Lehmann's and Ritz's bounds from two functions for a linear rotor in an axial field

(a) A linear rotor has H = L² + V with V = cos²θ − cos³θ, in units of its rotational constant. E₀ < E₁ < … are its levels among functions of θ alone. Enclose E₀ and E₁ with 2 × 2 matrices.
(b) As in (a), with V = cos²θ − 2 cos³θ.

Bounds, including those on roots, are rounded outwards (lower ones down, upper ones up). Percentage gaps come from the rounded numbers as printed.

(a) Here ∇²ψ = ψ″ + ψ′ cot θ, with weight sin θ. With c = cos θ ∈ [−1, 1], V = c² − c³.

Without V, level n is n(n + 1). Since
  V = c² − c³ = c²(1 − c) ≥ 0
min–max gives E₂ ≥ 6.

Put K = H − 6, and take χ₁ = 1 and χ₂ = c. Then Kχ₁ = −c³ + c² − 6 and Kχ₂ = −c⁴ + c³ − 4c. Averaging over the normalized measure, ⟨cⁿ⁺²⟩/⟨cⁿ⟩ = (n + 1)/(n + 3) and odd moments vanish, so ⟨c²⟩ = 1/3, ⟨c⁴⟩ = 1/5, ⟨c⁶⟩ = 1/7 and ⟨c⁸⟩ = 1/9. Then
  A₁₁ = (χ₁, Kχ₁) = ⟨−c³ + c² − 6⟩ = 1/3 − 6 = −17/3
  A₁₂ = (χ₁, Kχ₂) = ⟨−c⁴ + c³ − 4c⟩ = −1/5
  A₂₂ = (χ₂, Kχ₂) = ⟨−c⁵ + c⁴ − 4c²⟩ = 1/5 − 4/3 = −17/15
  B₁₁ = (Kχ₁, Kχ₁) = ⟨c⁶ − 2c⁵ + c⁴ + 12c³ − 12c² + 36⟩ = 1/7 + 1/5 − 4 + 36 = 1132/35
  B₁₂ = (Kχ₁, Kχ₂) = ⟨c⁷ − 2c⁶ + c⁵ + 10c⁴ − 10c³ + 24c⟩ = −2/7 + 2 = 12/7
  B₂₂ = (Kχ₂, Kχ₂) = ⟨c⁸ − 2c⁷ + c⁶ + 8c⁵ − 8c⁴ + 16c²⟩ = 1/9 + 1/7 − 8/5 + 16/3 = 1256/315
and the overlaps are S = [[1, 0], [0, 1/3]]. A is negative definite, with determinant 1436/225.

Write E = 6 − s. Ritz's det(A + sS) = 0 is 75s² − 680s + 1436 = 0, with roots of at least 5.7184 and 3.3482. Lehmann's det(B + sA) = 0 is 52773s² − 484253s + 1042044 = 0, with roots of at most 5.7303 and 3.4459. The latter is Ritz's method for 1/K on the vectors Kχ, and gives lower bounds on E₀ and E₁, since K has no third negative level.

So 0.2697 ≤ E₀ ≤ 0.2816 and 2.5541 ≤ E₁ ≤ 2.6518, gaps of 0.51% and 4.2% of the numerical spacing. The uncertified numerical values are 0.27218 and 2.58720.

(b) With c = cos θ ∈ [−1, 1], V = c² − 2c³.

Without V, level n is n(n + 1). Since
  V + 1 = −2c³ + c² + 1 = (1 − c)[2(c + 1/4)² + 7/8] ≥ 0
min–max gives E₂ ≥ 6 − 1 = 5.

Put K = H − 5, and take χ₁ = 1 and χ₂ = c. Then Kχ₁ = −2c³ + c² − 5 and Kχ₂ = −2c⁴ + c³ − 3c. Averaging over the normalized measure, ⟨cⁿ⁺²⟩/⟨cⁿ⟩ = (n + 1)/(n + 3) and odd moments vanish, so ⟨c²⟩ = 1/3, ⟨c⁴⟩ = 1/5, ⟨c⁶⟩ = 1/7 and ⟨c⁸⟩ = 1/9. Then
  A₁₁ = (χ₁, Kχ₁) = ⟨−2c³ + c² − 5⟩ = 1/3 − 5 = −14/3
  A₁₂ = (χ₁, Kχ₂) = ⟨−2c⁴ + c³ − 3c⟩ = −2/5
  A₂₂ = (χ₂, Kχ₂) = ⟨−2c⁵ + c⁴ − 3c²⟩ = 1/5 − 1 = −4/5
  B₁₁ = (Kχ₁, Kχ₁) = ⟨4c⁶ − 4c⁵ + c⁴ + 20c³ − 10c² + 25⟩ = 4/7 + 1/5 − 10/3 + 25 = 2356/105
  B₁₂ = (Kχ₁, Kχ₂) = ⟨4c⁷ − 4c⁶ + c⁵ + 16c⁴ − 8c³ + 15c⟩ = −4/7 + 16/5 = 92/35
  B₂₂ = (Kχ₂, Kχ₂) = ⟨4c⁸ − 4c⁷ + c⁶ + 12c⁵ − 6c⁴ + 9c²⟩ = 4/9 + 1/7 − 6/5 + 3 = 752/315
and the overlaps are S = [[1, 0], [0, 1/3]]. A is negative definite, with determinant 268/75.

Write E = 5 − s. Ritz's det(A + sS) = 0 is 75s² − 530s + 804 = 0, with roots of at least 4.8616 and 2.205. Lehmann's det(B + sA) = 0 is 29547s² − 223160s + 385796 = 0, with roots of at most 4.8736 and 2.6792.

So 0.1264 ≤ E₀ ≤ 0.1384 and 2.3208 ≤ E₁ ≤ 2.7950, gaps of 0.49% and 19% of the numerical spacing. The uncertified numerical values are 0.13385 and 2.57062.